Weighted clusters for the spin-1/2 Heisenberg model in a field on the centred pyrochlore lattice, J = (0.5, 1), h = 0.6

Spins 1/2 sit on the infinite centred pyrochlore lattice (an extra site inside every tetrahedron). Its 3D cell has six sites (A1 to A4, B1, B2), and A2(0,1,0) is A2 shifted by (0,1,0) cells. Each cell's 20 bonds form two symmetry classes:
class 1, J₁ = 0.5: A1–A2, A1–A2(0,1,0), A1–A3, A1–A3(1,0,0), A1–A4, A1–A4(0,0,−1), A2–A3, A2–A3(1,−1,0), A2–A4, A2–A4(0,−1,−1), A3–A4, A3–A4(−1,0,−1) (making a connected net)
class 2, J₂ = 1: A1–B1, A1–B2, A2–B1(0,−1,0), A2–B2, A3–B1(−1,0,0), A3–B2, A4–B1(0,0,1), A4–B2 (spokes, making a connected net)
H = Σ J Sᵢ·Sⱼ − h Σ Sᶻᵢ counts each bond once, with h = 0.6 and ħ = 1. Bound the ground-state energy per site, e.

Bounds are rounded outwards (lower ones down, upper ones up), and the levels in the term-by-term sum down. Unless stated otherwise, gaps and percentages come from the printed numbers.

Let c₁, c₂ be the means of ⟨S·S⟩ over each class and m(A), m(B) those of ⟨Sᶻ⟩ over each letter's sites. Then e = c₁ + (4/3)c₂ − 0.4 m(A) − 0.2 m(B). Let each bond take the field 0.12 |J| from an A site and 0.15 |J| from a B site. One bond splits by its total Sᶻ, with levels −0.375, 0.125, 0.065, 0.185 in class 1; −0.25 ± √0.250225, 0.115, 0.385 in class 2. Term by term, e ≥ −2 × 0.375 − (4/3) × 0.7503 = −1.7504.

Any state bounds e from above. These repeat a unit along the given cell vectors, perhaps with commuting or disjoint gates on top, so that interval arithmetic can evaluate them on the infinite lattice.
optimized unit | repeated by | e ≤
six unentangled spins | (1,0,0) (0,1,0) (0,0,1) | −0.1966
six spins with 20 commuting gates exp(−iθSᶻSᶻ), one a bond, in local axes | (1,0,0) (0,1,0) (0,0,1) | −0.3503
one 12-site cluster | (1,0,0) (1,−1,1) (0,1,1) | −0.3593
one 16-site and one 8-site cluster joined by four 4-site gates | (1,0,2) (1,0,0) (1,−2,0) | −0.3806

For Anderson's cluster bound, spread one cell's total couplings, 6 for c₁, 8 for c₂, −2.4 for m(A) and −1.2 for m(B), over the matching terms in a cluster, to make an operator W. Averaged over its symmetry copies, ⟨W⟩ = 6e in the ground state, so e ≥ λ/6 for its lowest eigenvalue λ. The weights can be tuned, and other terms added with weights that cancel over equivalent places, since neither changes that average. These are six of 49 clusters tried with tuned weights, each the best trade-off of bound and simplicity in its size range, except IV, picked as a weaker contrast:
I, B1 with its four neighbours: B1, A1, A2(0,1,0), A3(1,0,0), A4(0,0,−1)
II, A1 with six of its eight neighbours: A1, B1, A2(0,1,0), A3(1,0,0), A4(0,0,−1), B2, A2
III, A1 with its eight neighbours: A1, B1, B2, A2, A3, A4, A2(0,1,0), A3(1,0,0), A4(0,0,−1)
IV, B1 with its four neighbours and four further sites: B1, A1, A2(0,1,0), A3(1,0,0), A4(0,0,−1), B2, B2(1,0,0), B2(0,1,0), B2(0,0,−1)
V, B1 with its four neighbours and seven further sites: B1, A1, B2, A2(0,1,0), A3(1,0,0), A4(0,0,−1), A2, A3, A4, B2(1,0,0), B2(0,1,0), B2(0,0,−1)
VI, a triangle with its ten neighbours: A1, A2, B2, A3, A4, B1, B1(0,−1,0), A1(0,−1,0), A2(0,1,0), A3(1,0,0), A4(0,0,−1), A3(1,−1,0), A4(0,−1,−1)

The table has certified lower bounds on e, with the number of free weights in brackets. The gap is from a row's best bound to the best trial state's energy, relative to that energy's magnitude, 0.3806.
cluster | sites | bonds by class | equal weights | tuned weights | added pair terms | added three-site terms | gap | seconds
I | 5 | 6+4 | −0.4548 | none free | none free | none free | 19% | <0.1
II | 7 | 7+6 | −0.5088 | −0.4465 (12) | −0.4445 (32) | −0.4386 (87) | 15% | 0.6
III | 9 | 12+8 | −0.4592 | −0.4233 (3) | −0.4229 (7) | −0.4206 (14) | 11% | 1
IV | 9 | 6+8 | −0.6278 | −0.4465 (2) | −0.4450 (4) | −0.4445 (5) | 17% | 1
V | 12 | 12+11 | −0.5644 | −0.4228 (11) | −0.4214 (35) | −0.4182 (132)* | 9.9% | 52
VI | 13 | 18+12 | −0.4480 | −0.4170 (14) | −0.4163 (46) | not run | 9.4% | 10
A * marks a search that stopped early. On VI, tuned weights close 46% of the gap from −0.4480 and added pair terms 1.0%.

Number the sites of VI from 1 to 13. Each row's terms share its weight evenly.
for | terms | equal weight | mean in a ground state of that W | tuned weight
c₁ | 1–2 | 1/3 | −0.027 | 0.788
c₁ | 1–4, 1–5, 2–4, 2–5 | 4/3 | −0.116 | 1.937
c₁ | 1–9, 2–8 | 2/3 | −0.361 | 0.683
c₁ | 1–10, 1–11, 2–12, 2–13 | 4/3 | −0.361 | 1.366
c₁ | 4–5 | 1/3 | 0.250 | 0.284
c₁ | 8–12, 8–13, 9–10, 9–11 | 4/3 | 0.250 | 0.628
c₁ | 10–11, 12–13 | 2/3 | 0.250 | 0.314
c₂ | 1–3, 2–3 | 4/3 | −0.070 | 2.275
c₂ | 1–6, 2–7 | 4/3 | 0.200 | 1.569
c₂ | 3–4, 3–5 | 4/3 | −0.436 | 1.486
c₂ | 6–9, 7–8 | 4/3 | −0.411 | 0.89
c₂ | 6–10, 6–11, 7–12, 7–13 | 8/3 | −0.411 | 1.78
m(A) | 1, 2 | −0.48 | −0.208 | −1.304
m(A) | 4, 5 | −0.48 | 0.179 | −0.424
m(A) | 8, 9 | −0.48 | 0.286 | −0.224
m(A) | 10, 11, 12, 13 | −0.96 | 0.286 | −0.448
m(B) | 3 | −0.4 | 0.057 | −0.591
m(B) | 6, 7 | −0.8 | −0.107 | −0.609
Equal weights let c₂ be −0.436 on 3–4 but 0.200 on the equivalent 1–6. Tuning gives these two terms the weights 0.74 and 0.78, and both means become −0.254 in a mixture of the tuned W's lowest states. For total Sᶻ = −3/2, −1/2, 1/2, 3/2, 5/2, W's lowest levels are −2.4678, −2.4883, −2.5024, −2.5021, −2.5021, and no other sector goes below the least of them. With these rounded weights, interval Cholesky factorization proves W ≥ −2.5024, so e ≥ −0.4171. The table's −0.4170 comes from a separate certificate, with the weights tuned to seven decimals.

That optimum still tells apart operators that the lattice makes equivalent. Added terms equalize the sets (a) and (b) in turn, each the best of up to four tried, using nine of the 32 further free weights.
set | added terms | mean just before its turn | weight
(a) | SˣSˣ + SʸSʸ on 1–7, 2–6 | 0.022 | 0.1219
(a) | SˣSˣ + SʸSʸ on 3–8, 3–9 | −0.002 | −0.0283
(a) | SˣSˣ + SʸSʸ on 3–10, 3–11, 3–12, 3–13 | −0.002 | −0.0566
(a) | SˣSˣ + SʸSʸ on 4–6, 4–7, 5–6, 5–7 | −0.014 | −0.037
(b) | SˣSˣ + SʸSʸ on 1–2 | −0.031 | 0.0005
(b) | SˣSˣ + SʸSʸ on 1–4, 1–5, 2–4, 2–5 | −0.030 | −0.1271
(b) | SˣSˣ + SʸSʸ on 1–9, 2–8 | −0.034 | −0.0213
(b) | SˣSˣ + SʸSʸ on 1–10, 1–11, 2–12, 2–13 | −0.034 | −0.0425
(b) | SˣSˣ + SʸSʸ on 4–5 | −0.025 | 0.0274
(b) | SˣSˣ + SʸSʸ on 8–12, 8–13, 9–10, 9–11 | −0.018 | 0.1085
(b) | SˣSˣ + SʸSʸ on 10–11, 12–13 | −0.018 | 0.0545
The 18 earlier weights are now 0.7858, 2.0202, 0.6942, 1.3881, 0.263, 0.5659, 0.2828, 2.2757, 1.5522, 1.5167, 0.8852, 1.7702, −1.296, −0.4345, −0.2232, −0.4463, −0.5823, −0.6177. With this rounding, W ≥ −2.4998, so e ≥ −0.4167, a gain of 0.0004. With unrounded weights, the two steps bring 48% and 52% of the gain. The table's −0.4163 comes from a separate certificate, with all 46 free weights tuned to seven decimals.

The best lower bound is the table's entry for VI with added pair terms, whose certificate isn't printed. So −0.4163 ≤ e ≤ −0.3806, which is 0.1840 to 0.2197 below the unentangled state's −0.1966.
uncertified mean | optimum of cluster VI | best trial state | difference × coefficient in e
c₁ | −0.0357 | 0.0666 | 0.1023
c₂ | −0.2528 | −0.2908 | −0.0507
m(A) | 0.1329 | 0.2502 | −0.0469
m(B) | −0.0482 | −0.2027 | 0.0309
The last column adds up to 0.0356, which differs from cluster VI's gap of 0.0357 owing to rounding.

Retuning cluster V, without added terms, at other values of h gives these bounds, beside its uncertified means:
h | e ≥ | c₁ | c₂ | m(A) | m(B)
0 | −0.3971 | −0.06 | −0.25 | 0.01 | −0.01
0.2 | −0.4022 | −0.07 | −0.25 | 0.08 | −0.07
0.4 | −0.4106 | −0.06 | −0.25 | 0.10 | −0.05
0.8 | −0.4391 | −0.02 | −0.26 | 0.16 | −0.05
1 | −0.4602 | 0.02 | −0.27 | 0.21 | −0.07
1.4 | −0.5210 | 0.14 | −0.31 | 0.32 | −0.11
Used as a trial state at another h, the original ground state has energy e + (−(2/3)m(A) − (1/3)m(B))(h − 0.6), which can't be below that row's bound. Since e ≤ −0.3806, h = 1.4 gives (2/3)m(A) + (1/3)m(B) ≤ (−0.5210 + 0.3806)/(−0.8) ≤ 0.176 and h = 0 gives (2/3)m(A) + (1/3)m(B) ≥ (−0.3971 + 0.3806)/0.6 ≥ −0.028.